Lowest level of a polyomino of 14 squares with hard, attractive and free walls

· · · A ·
· B C D ·
E F G H I
J K L M ·
N · · · ·

In the union of these 14 unit squares, a particle has the energy ∫|∇ψ|² + ∮αψ², so that ∂ψ/∂n + αψ = 0 on the boundary. Here α = 0 (free, or Neumann) along the bottom of N; α = −0.5 along the top of E; and α = ∞ (hard, ψ = 0) on every other wall. Bound the lowest eigenvalue λ, in the continuum, and decide its sign. Where is the coarse lower bound's slack?

Bounds are rounded outwards (lower ones down, upper ones up). Gaps come from the printed numbers.

Along a straight run of squares, the energy per unit probability is at least the lowest level of an interval with the same length and end coefficients.

direction | runs | length | α at the ends | level ≥
along x | A, N | 1 | ∞, ∞ | 9.869
along x | BCD | 3 | ∞, ∞ | 1.096
along x | EFGHI | 5 | ∞, ∞ | 0.394
along x | JKLM | 4 | ∞, ∞ | 0.616
along y | ADHM | 4 | ∞, ∞ | 0.616
along y | BFK, CGL | 3 | ∞, ∞ | 1.096
along y | EJN | 3 | −0.5, 0 | −0.293
along y | I | 1 | ∞, ∞ | 9.869

No square's two runs are cheaper than E's, so slicing gives λ ≥ 0.101.

From above, try a piecewise bilinear ψ with these corner values:

 ·  ·  ·  0  0  ·
 ·  0  0  0  0  ·
 0  0 19 17  0  0
 0 11 20 17  0  0
 0  0  0  0  0  ·
 0  0  ·  ·  ·  ·

Summed over A to N, ∫|∇ψ|² = (0 + 1444 + 1954 + 1156 + 484 + 1492 + 40 + 1734 + 0 + 484 + 1644 + 2076 + 1156 + 0)/6 = 6832/3 and ∫ψ² = (0 + 1444 + 3892 + 1156 + 484 + 6346 + 12010 + 3468 + 0 + 484 + 2964 + 4116 + 1156 + 0)/36 = 9380/9. The integral of ψ² is 0 where α = −0.5. So λ ≤ 732/335 ≤ 2.186.

Hersch's method gives each shared edge its own number p, and adds p∫ψ² over that edge to the energy on one side and −p∫ψ² on the other, which changes nothing in total. Each square then separates into intervals with these Robin coefficients at their ends (α at walls), and λ is at least the lowest square's level. The table gives each interval's two coefficients and its ground state, with rounded constants and coordinates measured within the square, and adds up the exact levels, each rounded down.

square | x ends: ground state | y ends: ground state | level ≥
A | (∞, ∞): sin(πx) | (−2.88, ∞): sinh(2.86(1−y)) | 9.869 − 8.187 = 1.682
B | (∞, −0.08): sin(1.52x) | (−1.21, ∞): sinh(0.811(1−y)) | 2.304 − 0.658 = 1.646
C | (0.08, 0.37): cos(0.645x − 0.12) | (−0.55, ∞): sin(1.11(1−y)) | 0.415 + 1.234 = 1.649
D | (−0.37, ∞): sin(1.29(1−x)) | (−0.75, 2.88): sinh(0.132(1−y) + 0.046) | 1.668 − 0.018 = 1.650
E | (∞, −0.27): sin(1.38x) | (0.52, −0.5): sinh(0.488y + 1.7) | 1.896 − 0.239 = 1.657
F | (0.27, −0.1): cos(0.368x − 0.63) | (0.6, 1.21): cos(1.23y − 0.45) | 0.135 + 1.514 = 1.649
G | (0.1, 0.62): cos(0.791x − 0.13) | (0.56, 0.55): cos(1.01y − 0.51) | 0.625 + 1.014 = 1.639
H | (−0.62, 2.88): sin(0.518(1−x) + 0.18) | (0.82, 0.75): cos(1.18y − 0.61) | 0.268 + 1.383 = 1.651
I | (−2.88, ∞): sinh(2.86(1−x)) | (∞, ∞): sin(πy) | −8.187 + 9.869 = 1.682
J | (∞, −0.57): sin(1.09x) | (2.85, −0.52): sin(0.686y + 0.24) | 1.184 + 0.470 = 1.654
K | (0.57, 0.05): cos(0.731x − 0.66) | (∞, −0.6): sin(1.05y) | 0.534 + 1.108 = 1.642
L | (−0.05, 0.59): cos(0.656x + 0.076) | (∞, −0.56): sin(1.10y) | 0.430 + 1.209 = 1.639
M | (−0.59, ∞): sin(1.06(1−x)) | (∞, −0.82): sin(0.722y) | 1.133 + 0.520 = 1.653
N | (∞, ∞): sin(πx) | (0, −2.85): cosh(2.87y) | 9.869 − 8.228 = 1.641

Hence λ ≥ 1.639, set by G and L. Subdividing tightens this. Each row below uses the optimal p on its grid for the lower bound, and Rayleigh–Ritz with piecewise biquadratic functions for the upper one. The best trial state's kinetic energy is 1.82. Graded parts grow as 1:3:5:… from both ends.

parts per side | numbers p | functions | lower | upper | gap/kinetic energy | time
1 | 18 | 39 | 1.647 | 1.863 | 12% | 9 ms
2 equal | 92 | 191 | 1.694 | 1.835 | 7.7% | 20 ms
4 graded | 408 | 831 | 1.750 | 1.811 | 3.4% | 50 ms
8 graded | 1712 | 3455 | 1.777 | 1.802 | 1.4% | 0.3 s
16 graded | 7008 | 14079 | 1.7884 | 1.7982 | 0.54% | 0.9 s

The attraction is too weak to pull λ below zero, which slicing is the first to prove.

With undivided squares, the best p makes all 14 levels equal, and their Lagrange multipliers act as probabilities. On the best trial state the 14 inequalities have a total slack of 1.7982 − 1.647 ≈ 0.15. The shares, uncertified, are:

square | multiplier | trial probability | slack
G | 24.2% | 28.3% | 1.4%
F | 23.1% | 20.1% | 35.5%
L | 8.0% | 9.5% | 0.5%
H | 7.9% | 9.3% | 9.6%
C | 8.1% | 8.7% | 1.5%
K | 8.5% | 8.0% | 1.8%
E | 8.3% | 4.4% | 28.1%
B | 4.2% | 3.9% | 10.8%
D | 2.8% | 3.0% | 4.7%
M | 2.1% | 2.7% | 0.9%
J | 2.4% | 1.9% | 3.2%
I | 0.2% | 0.2% | 1.0%
A | 0.1% | <0.1% | 0.6%
N | 0.1% | <0.1% | 0.4%